How strongly is ⁴⁰Ca–⁴He bound?

Let ρ = r/(6 Å) > 0 be the scaled separation in ⁴⁰Ca–⁴He, and u = 1/ρ. At rotational quantum number J, in cm⁻¹,

H = −B d²/dρ² + BJ(J + 1)u² + V, B = 0.1287, V = −1.69u⁶ − 9.32u⁸ + 5.6u¹⁰ + 2.5u¹².

B belongs to the reduced mass 3.638 daltons. V was fitted to counterpoise-corrected CCSD(T) energies in a diffuse triple-zeta basis from 5.5 to 10.5 Å (rms error 0.7% of the depth), so its coefficients are not the true long-range constants. The rounded numbers define H, whose continuum starts at 0.

Bound the lowest energy E at J = 0, and find the highest J at which H has a negative eigenvalue. All claims are about this model, not about experiment.

Bounds, including the tabulated min U and any figure marked "at least" or "at most", are rounded outwards (lower ones down, upper ones up). The percentages below come from the printed numbers.

V is lowest at u = 0.9948 (r = 6.031 Å), so E ≥ −2.914. The harmonic quantum there is 7.799. For any W(u), H = B(−d/dρ + W)(d/dρ + W) + U at J = 0, with U = V − 0.1287(W² + u² dW/du), so E ≥ min U. The wall 2.5u¹² keeps U bounded below only if W has degree at most 6, with a top coefficient of at most 4.41 in size. With a constant and one power, the bounds and their slack (the distance to the best upper bound below, −0.381129) are:

W | min U | slack/zero-point energy (2.53)
4.2 − 5u | −2.4 | 80%
3.7 − 5u² | −1.9 | 60%
3.27 − 5u³ | −1.38 | 39%
2.78 − 5u⁴ | −1.00 | 24%
2.29 − 5.2u⁵ | −0.68 | 12%
2 − 4.4u⁶ | −0.65 | 11%

The best of these has U ≈ −0.5148 + 0.5751u⁶ + 3.3977u⁷ − 9.3200u⁸ + 5.6000u¹⁰ + 0.0084u¹², with minima −0.515 at u = 0 and −0.650 at u = 0.87. Each row below adds the power for which the search found the highest bound (the time is for its last solution alone):

added | W | min U | slack | time
u⁵ | 1.892 − u⁵ − 4.35u⁶ | −0.462 | 3.2% | 200 ms
u⁴ | 1.6338 + 2.9764u⁴ − 4.7005u⁵ − 3.5687u⁶ | −0.3849 | 0.15% | 300 ms
u³ | 1.72286 − 1.909u³ + 7.23915u⁴ − 8.00599u⁵ − 2.71028u⁶ | −0.38202 | 0.035% | 200 ms
u | 1.649764 + 0.40076u − 4.654706u³ + 12.580752u⁴ − 12.009846u⁵ − 1.62983u⁶ | −0.381214 | 0.0034% | 200 ms

From above, ρ^21 exp(−16ρ) has ⟨uⁿ⟩ = 32ⁿ(42 − n)!/42!. Its kinetic energy is 0.804 and ⟨V⟩ = −0.480 − 2.153 + 1.181 + 0.544, so E ≤ −0.10. With the same exponential, Ritz's method gives −0.316 with ρ^20 to ρ^23, −0.368 with ρ^18 to ρ^27, −0.38108 with ρ^13 to ρ^42 and −0.381129 with ρ^13 to ρ^72. The dissociation energy of ⁴⁰Ca–⁴He thus lies in [0.381129, 0.381214] cm⁻¹, at least 13.0% of the well's depth. The harmonic level, min V plus half the quantum or 0.9855, is too high by at least 1.3.

Rotation unbinds the pair once 0.1287J(J + 1) + U/u² ≥ 0 everywhere. With W = 0, V/u² ≥ −3.03, which rules out J ≥ 5. With W = 1.74885u + 1.328511u² − 5.35994u³ + 10.442534u⁴ − 9.84847u⁵ − 2.21755u⁶,

U/u² ≈ −0.619 − 0.940u + 4.255u² − 8.244u³ + 1.812u⁴ + 20.485u⁵ − 36.183u⁶ + 23.412u⁷ − 0.922u⁸ − 5.621u⁹ + 1.867u¹⁰ ≥ −0.698,

and 0.1287·2·3 = 0.7722 rules out J ≥ 2. At J = 1, 60 powers of ρ give an energy of at most −0.231. So the last bound rotational level of ⁴⁰Ca–⁴He has J = 1.

Gaps and ratios use the printed bounds unless stated. Intermediate decimals and uncertified values are each rounded from full precision, but the harmonic level uses the printed min V and quantum. The final lower bound is that of the W with 6 adjustable terms.